Stretching zero-point energy of CS₂

Consider the 2 bonds of CS₂, leaving out all other motion: 1 and 2 are C–S (1.553 Å, a = 1.88 Å⁻¹). With Δrᵢ a bond's extension and aᵢ its Morse parameter, let xᵢ = aᵢΔrᵢ ∈ ℝ, pᵢ = −i∂/∂xᵢ and yᵢ = 1 − exp(−xᵢ). Wilson's kinetic matrix and B3LYP/def2-TZVPP force constants, rounded and without couplings under 0.4%, give symmetric matrices g and f. In cm⁻¹, H = p·gp + y·fy, with

p·gp = 6.83(p₁² + p₂²) − 9.9p₁p₂,
y·fy = 56800(y₁² + y₂²) + 10000y₁y₂.

Bound its lowest eigenvalue E. All claims are about this model, not about experiment.

Bounds, including any figure marked "at least" or "at most", are rounded outwards (lower ones down, upper ones up); within lower bounds, ε and d·η/2 are rounded up, and the bonds' energies down, while the full N is shrunk slightly. The percentages below come from the printed numbers.

Uncoupled, each bond would be a Morse oscillator with energy √(gᵢᵢfᵢᵢ) − gᵢᵢ/4, in all 2·621.144 = 1242.288. Since |2gᵢⱼpᵢpⱼ| ≤ ε(gᵢᵢpᵢ² + gⱼⱼpⱼ²) for ε = |gᵢⱼ|/√(gᵢᵢgⱼⱼ), and likewise for f, paying for the cross terms leaves the shares (0.275, 0.275) of the gᵢᵢ and (0.911, 0.911) of the fᵢᵢ. So E ≥ 2·311.28 = 622.56, and with one quantum in bond 1 the next level is at least 1242.31.

Completing a square with any vector field F(x) gives p·gp ≥ div F − F·g⁻¹F. Take F = N(y − η) for a matrix N with diagonal d, so that div F = Σdᵢ(1 − yᵢ), and put η = f⁻¹d/2. What remains is a quadratic form, and

E ≥ tr N − d·η/2 whenever f − Nᵀg⁻¹N ⪰ 0.

For N = diag(340.8, 340.8) that matrix has the pivots 21000, 41.9, and E ≥ 681.6 − 0.94. The choice N = √(gf) makes the matrix vanish. Its trace is half the sum of the harmonic frequencies 681.7, 1562.3, which before their rounding is at least 1122.01. It has d = (561.01, 561.01) and η = (0.00454, 0.00454), whose unrounded values give d·η/2 ≤ 2.55. A rounded version that passes the test exactly is N = [561, −220.15; −220.15, 561], which gives 1119.45.

From above, take the product of exp(−bᵢ(1 − mᵢ)xᵢ + bᵢyᵢ), with b = (91.19, 91.19) and means ⟨y⟩ = m = (0.00504, 0.00504). Its energy is 619.69 (kinetic) + 619.74 (variances) + 3.14 (m·fm). Ritz's method multiplies it by polynomials in y. Each distance below is to the best opposite bound, 1119.668 or 1119.758, relative to the anharmonic correction 2.55.

method | bound | distance | time
N diagonal | ≥ 680.66 | 17200% | 20 ms
N full (4 entries) | ≥ 1119.46 | 12% | 1 ms
degree 0 (1 function) | ≤ 1242.6 | 4820% | 10 ms
degree 2 (6 functions) | ≤ 1135.1 | 605% | 10 ms
degree 4 (15 functions) | ≤ 1122.1 | 95% | 10 ms
degree 6 (28 functions) | ≤ 1120.14 | 19% | 10 ms
degree 8 (45 functions) | ≤ 1119.83 | 6.4% | 10 ms
degree 12 (91 functions) | ≤ 1119.758 | 3.5% | 10 ms

Temple's inequality, with the variance 10.88 at degree 12 and the next level's bound 1242.31, gives E ≥ 1119.668. That beats the full N. So 1119.668 ≤ E ≤ 1119.758 for CS₂, and the uncoupled value is too high by at least 120.

Relative to the diagonal, bonds 1 and 2 are coupled by −0.725 in g and 0.088 in f, and their y's have correlation −0.463 in the Ritz state. Ignoring it costs at most 440 from below (N diagonal) and at most 130 from above (a product).

Gaps and ratios use the printed bounds unless stated. Intermediate decimals and uncertified values are each rounded from full precision. The final lower bound is from Temple's inequality. The rounded N that is printed proves less.